Randomly cut springs in a harmonic lattice of corner-sharing octahedra: the zero-point energy

Atoms of mass 1 on an infinite lattice of corner-sharing octahedra move in three dimensions. A spring along the unit vector d costs ½K(d·(x_i − x_j))², with K = 1 to first neighbours (4 springs per atom). Independently, with probability 1/2, each spring is removed.
Bound the quantum ground-state energy per atom, e, with ħ = 1.

Bounds and ranges, including those in percent, are rounded outwards (lower ends down, upper ends up). Gaps and other percentages come from the printed bounds.

Let ξ = 1 or 0 be the factor on a spring's stiffness, so that ξ_k = ⟨ξᵏ⟩ = 1/2 for every k ≥ 1. With D the force-constant matrix in mass-weighted coordinates, e = ½ tr √D per atom. This is 2.2642 to 2.2679 if every ξ = 1, and 0 if every ξ = 0. It is jointly concave in the ξ's and, as a trace norm, jointly convex in their square roots. By Jensen's inequality, the uniform crystal with ξ = 1/2 gives e ≤ 1.604, and that with ξ = 1/4 = ⟨√ξ⟩² gives e ≥ 1.132. The latter is also the energy of two pure domains, up to rounding.

At most μ₀ = 2 modes per atom can have ω > 0. The moments μ_k = tr Dᵏ per atom are sums over closed walks on the springs. Staying on one has the weight K(1/m_i + 1/m_j), and stepping to another at the same atom ±K/m times the cosine of their angle. Using one spring j times brings a factor ξ_j:
μ₁ = 8ξ₁ = 4
μ₂ = 16ξ₂ + 16ξ₁² = 12
μ₃ = 32ξ₃ + 96ξ₁ξ₂ + 26ξ₁³ = 173/4
μ₄ = 64ξ₄ + 256ξ₁ξ₃ + 138ξ₂² + 316ξ₁²ξ₂ + 50ξ₁⁴ = 1385/8
μ₅ = 128ξ₅ + 640ξ₁ξ₄ + 740ξ₂ξ₃ + 1060ξ₁²ξ₃ + (2245/2)ξ₁ξ₂² + 895ξ₁³ξ₂ + (265/2)ξ₁⁵ = 47481/64

Now 2e sums ω over the modes, and μ_k sums ω²ᵏ. By Hölder's inequality, e ≤ ½√(μ₀μ₁) ≤ 1.4143 and e ≥ ½√(μ₁³/μ₂) ≥ 1.1547. Polynomials that are nonnegative for ω ≥ 0 and have no odd power beyond ω, summed over the modes, do better:
(ω − 1)²(ω − 2)²(ω² + 6ω + 11) = ω⁶ − 12ω⁴ + 75ω² − 108ω + 44 ≥ 0, so 216e ≤ 44μ₀ + 75μ₁ − 12μ₂ + μ₃, or e ≤ 1.3299.
ω(ω − 1.5)²(ω − 2)²(244ω³ + 1708ω² + 4309ω + 4116) = 244ω⁸ − 3194ω⁶ + 16155.25ω⁴ − 47655ω² + 37044ω ≥ 0, so 74088e ≥ 47655μ₁ − 16155.25μ₂ + 3194μ₃ − 244μ₄, or e ≥ 1.2506.

Such polynomials with n double roots need the moments up to μ_2n, and the best roots are Gauss nodes. The moments are exact, from an expansion in the fluctuations of ξ with the listed number of terms.
n | μ_2n/μ_(2n−1) | terms | e ≥ | e ≤ | gap/upper bound | seconds from n − 1 to n
2 | 4.00 | 4161 | 1.2578 | 1.3297 | 5.4% | 0.009
3 | 4.49 | 53847 | 1.2861 | 1.3160 | 2.3% | 0.09
4 | 4.79 | 670299 | 1.2975 | 1.3121 | 1.1% | 2
In all, 1.2975 ≤ e ≤ 1.3121.

The random mixture lies 14.4% to 15.9% above two pure domains. At other probabilities, with n = 3:
probability | μ₁ | μ₂ | e ≥ | e ≤ | excess over domains
0.1 | 7.2 | 27.36 | 2.066 | 2.133 | 1.2% to 4.7%
0.25 | 6 | 21 | 1.801 | 1.894 | 5.8% to 11.6%
0.75 | 2 | 5 | 0.6793 | 0.6833 | 19.8% to 20.8%
0.9 | 0.8 | 1.76 | 0.278792 | 0.279083 | 22.9% to 23.3%